Density-matrix conditions for a 12-site piece of the triangular lattice in the extended Hubbard model

The sites, with one orbital each, lie on a triangular grid:

 1   2
   3   4   5   6
         7   8   9
  10  11
    12

The 18 nearest-neighbour bonds are 1–2–3–4–5–6, 7–8–9, 10–11–12, 1–3, 2–4, 4–7, 5–7, 5–8, 6–8, 6–9, 7–11 and 10–12. The Hamiltonian is H = −t Σ hᵢⱼ + U Σ nᵢ↑nᵢ↓ + V Σ (nᵢ − 1)(nⱼ − 1), where hᵢⱼ = Σσ (c†ᵢσ cⱼσ + h.c.) hops along a bond. Here t = −1, U = 4 and V = 1 on the bonds, so energies are in units of |t|.

We bound E₀, the lowest energy of this finite lattice model with 12 electrons and any spin, by minimizing ⟨H⟩ under conditions that every two-electron density matrix obeys. The dual solutions are verified in interval arithmetic.

Bounds are rounded outwards (lower ones down, upper ones up, after a tiny safety margin that can shift even round values). Gaps, gains and their percentages come from the printed numbers.

The one-electron levels are −2.173, −1.837, −1.326, −1 (three times), −0.427, −0.198, 1.030, 2.093, 2.449 and 3.389, so 12 free electrons close a shell below a gap of 0.573. The best determinant found, which breaks spin symmetry with |n↑ − n↓| up to 0.76, gives E₀ ≤ −7.707 and a Lanczos vector of spin 0 over 853,776 determinants gives E₀ ≤ −8.852, a correlation energy of 1.145.

Averaged over spin rotations and the four permutations of the sites that preserve H, the one- and two-electron density matrices have 2967 distinct entries, which fix ⟨H⟩ and are tied by ⟨Σnᵢ⟩ = 12 and ⟨c†c(Σnᵢ − 12)⟩ = 0. Condition D asks for ⟨A†A⟩ ≥ 0 for every combination A of products cc, which gives blocks of 78 singlet and 66 triplet pairs. Alone, it lets all 66 electron pairs take the ground state of two electrons with the one-body terms divided by 11, after the products of charges are expanded. That energy is at least −0.9078 for a singlet and −0.9082 for a triplet, so E₀ ≥ 18 + 66×(−0.9082) = −41.9412. This puts 5.61 electrons in one orbital.

Q does the same for c†c†, and G for c†c less a constant, with 144 charge and 144 spin operators. T1 and T2 ask for ⟨A†A + AA†⟩ ≥ 0 with A made of ccc or of c†cc, in which three-electron terms cancel. Here their terms lie on at most two sites or on one of the 26 connected triples. Symmetry splits the blocks further.

conditions | largest block | seconds | E₀ ≥ | gap/correlation energy
DQ | 57 | 7.6 | −18.001 | 799%
DG | 102 | 13 | −9.929 | 94%
DQG | 102 | 14 | −9.700 | 74%
DQG + T1 | 133 | 20 | −9.517 | 58%
DQG + T2 terms within a bond | 102 | 15 | −9.700 | 74%
DQG + T2 terms on any two sites | 286 | 22 | −9.606 | 66%
DQG + T1 + T2 | 409 | 44 | −9.295 | 39%

The optima found violate the missing conditions by these lowest eigenvalues, for A with a unit vector of coefficients over distinct products of spin orbitals.

optimum | Q (singlet, triplet) | G (charge, spin) | T1 (spin ½, 3/2) | T2 (spin ½, 3/2)
D | −4.6, −2.0 | −28, −7.5 | −4.6, −1.9 | −24, −6.1
DQ | imposed | −2.1, −1.4 | −0.50, −0.50 | −2.1, −1.4
DG | −0.18, −0.025 | imposed | −0.14, −0.011 | −0.13, −0.030
DQG | imposed | imposed | −0.039, −0.028 | −0.046, −0.036
DQG + T1 | imposed | imposed | imposed | −0.020, −0.024

A most violated T2 operator at the DQG optimum has 1%, 74% and 25% of its weight on one, two and three sites. Of the 0.405 that T1 and T2 gain together, T1 alone brings 45% and T2 within bonds 0%. Taking one block out of DQG lowers its unrounded bound by 8.300 for G's charge block, 0.411 for G's spin block, 0.216 for Q's singlets, 0.114 for D's singlets, 0.011 for D's triplets and 0.001 for Q's triplets. Some of the uncertified optimal moments compare with the symmetry-averaged trial state's as follows.

moment | DQ | DQG | all five | trial state
⟨n₁⟩ | 1.000 | 0.964 | 0.975 | 1.043
⟨n₂⟩ | 1.000 | 1.017 | 1.002 | 0.915
⟨n₄⟩ | 1.000 | 0.985 | 0.991 | 1.014
⟨n₅⟩ | 1.000 | 0.990 | 0.992 | 0.927
⟨n₆⟩ | 1.000 | 1.001 | 0.999 | 1.068
⟨n₁↑n₁↓⟩ | 0.000 | 0.071 | 0.087 | 0.123
⟨n₂↑n₂↓⟩ | 0.000 | 0.112 | 0.118 | 0.060
⟨n₄↑n₄↓⟩ | 0.000 | 0.124 | 0.152 | 0.162
⟨n₅↑n₅↓⟩ | 0.000 | 0.118 | 0.142 | 0.130
⟨n₆↑n₆↓⟩ | 0.000 | 0.112 | 0.127 | 0.190
⟨h₁₂⟩ | 0.000 | −0.809 | −0.819 | −0.898
⟨h₂₃⟩ | 0.000 | −0.656 | −0.578 | −0.169
⟨h₂₄⟩ | 0.000 | −0.712 | −0.744 | −0.778
⟨h₄₅⟩ | 0.000 | −0.852 | −0.900 | −0.816
⟨h₄₇⟩ | 0.000 | −0.642 | −0.645 | −0.585
⟨S₁·S₂⟩ | 0.000 | −0.213 | −0.223 | −0.362
⟨S₂·S₃⟩ | 0.000 | −0.085 | −0.038 | 0.153
⟨S₂·S₄⟩ | 0.000 | −0.156 | −0.172 | −0.251
⟨S₄·S₅⟩ | 0.000 | −0.181 | −0.178 | −0.130
natural occupation 5 | 1.000 | 1.562 | 1.536 | 1.777
natural occupation 6 | 1.000 | 1.344 | 1.291 | 1.017
natural occupation 7 | 1.000 | 1.004 | 1.054 | 1.000
natural occupation 8 | 1.000 | 0.464 | 0.431 | 0.318

As the electron number N varies, the first three rungs give these lower bounds.

N | best determinant | trial spin | E₀ ≤ | DQ | DG | DQG | last gap/correlation energy
8 | −9.275 | 2 | −9.710 | −15.418 | −10.178 | −10.152 | 102%
9 | −9.932 | 1/2 | −10.628 | −17.337 | −11.164 | −11.106 | 69%
10 | −9.607 | 0 | −10.456 | −17.825 | −11.452 | −11.318 | 102%
11 | −9.083 | 1/2 | −9.991 | −18.008 | −11.047 | −10.852 | 95%
12 | −7.707 | 0 | −8.852 | −18.001 | −9.929 | −9.700 | 74%
13 | −5.713 | 1/2 | −7.022 | −14.187 | −8.113 | −7.841 | 63%
14 | −3.381 | 0 | −4.611 | −9.875 | −5.652 | −5.299 | 56%